The saturation field of the spin-1 Heisenberg period-three chain with biquadratic exchange

Each cell n ∈ ℤ has spins aₙ, bₙ and cₙ of length 1 (ħ = 1), and

H = H₀ − h Sᶻ_total, with H₀ = Σₙ [aₙ·bₙ + 0.25 bₙ·cₙ + 0.5 cₙ·aₙ₊₁ − (aₙ·bₙ)² − 0.25 (bₙ·cₙ)² − 0.5 (cₙ·aₙ₊₁)²].

Bracket h_sat, the least h at which the polarized state is a ground state.

Bounds and percentage ranges are rounded outwards (lower ends down, upper ends up), but values after ≈ are rounded to the nearest. Excesses come from the printed numbers.

The polarized state has ⟨H₀⟩ = 1 + 0.25 × 1 + 0.5 × 1 − 1 − 0.25 × 1 − 0.5 × 1 = 0 per cell. A magnon (one spin lowered by a step) of momentum k costs an eigenvalue of h + T, where the Hermitian matrix T has

T_aa = −1.5, T_bb = −1.25, T_cc = −0.75, T_ab = 1, T_ac = 0.5 e^(−ik), T_bc = 0.25.

With u = cos k, det(h + T) = h³ − 3.5h² + 2.625h + 0.25u − 0.25. This is h(h² − 3.5h + 2.625) at k = 0 and h³ − 3.5h² + 2.625h − 0.5 at k = π. Over all k, the largest root in h occurs at k = π. Below it a magnon lowers the energy, so h_sat ≥ h₁ ≈ 2.54616.

N magnons that change H₀ by E prove h_sat ≥ −E/N. A site named twice is lowered twice. On Bloch sums of the magnon pairs a₁a₁, a₁b₁, b₁b₁ and c₁a₂ with momentum 0, H₀ changes by [[−4.5, 2, −1, 1], [2, −2.75, 2, 0], [−1, 2, −3.75, 0], [1, 0, 0, −2.25]], with lowest level at most −7.1179, so h_sat ≥ 3.5589, above h₁. Each row below limits the span from the first magnon to the last, in sites ordered a₁, b₁, c₁, a₂, …, which cramps the larger N.

N | greatest span | states | momentum | mean span | h_sat ≥ | above h₁?
2 | 48 | 147 | 0 | 0.3 | 3.62783 | yes
3 | 24 | 972 | π | 8.1 | 3.26685 | yes
4 | 12 | 1290 | 0 | 6.8 | 3.62265 | yes
5 | 8 | 1134 | π | 6.2 | 3.39732 | yes
6 | 6 | 648 | 0 | 5.6 | 3.28849 | yes

The two magnons favour a₁a₁ (42%), a₁b₁ (27%) and b₁b₁ (25%), with the rest spread over other configurations.

From above, H is the sum of the translates of

K = a₂·b₂ + (1/4) b₁·c₁ + (1/2) c₁·a₂ − (a₂·b₂)² − (1/4) (b₁·c₁)² − (1/2) (c₁·a₂)² − h[aᶻ₂ + (1/2) (bᶻ₁ + bᶻ₂) + cᶻ₁],

whose polarized state lies below all its states with 1, 2, 3 and 4 magnons beyond h ≈ 3.229, 4.763004, 3.608 and 3.122 respectively (no larger number needs more than the highest of these), so h_sat ≤ 4.764. Longer runs of sites, and added terms that cancel between translates, give these upper bounds:

best cluster tried of each length | equal shares | best terms added | excess over 3.62783 | time
b₁…b₂ | 4.764 | 3.6374 | 0.26% | 0.08 s
c₁…a₃ | 5.165 | 3.6292 | 0.038% | 0.2 s
c₁…b₃ | 3.807 | 3.62840 | 0.016% | 1 s

So 3.62783 ≤ h_sat ≤ 3.62840, which exceeds h₁ by 42.4 to 42.6%. The lower bound comes from the row with N = 2 and greatest span 48, and the upper from the row c₁…b₃, by separate certificates that are not printed.

With coupling g on (cₙ·aₙ₊₁)², and 2, 3 and 4 magnons kept within spans of only 32, 16 and 10 sites, which can understate or hide their binding:

g | h₁ | reached at | from 2 to 4 magnons | best upper bound on c₁…b₃
−0.25 | 2.5462 | k = π | 3.5301 (N = 2) | 3.5307
−0.75 | 2.5462 | k = π | 3.7583 (N = 2) | 3.7589
−1 | 2.5462 | k = π | 3.9281 (N = 2) | 3.9286
−1.5 | 2.5462 | k = π | 4.3889 (N = 2) | 4.3894
−2 | 2.5462 | k = π | 4.9733 (N = 2) | 4.9736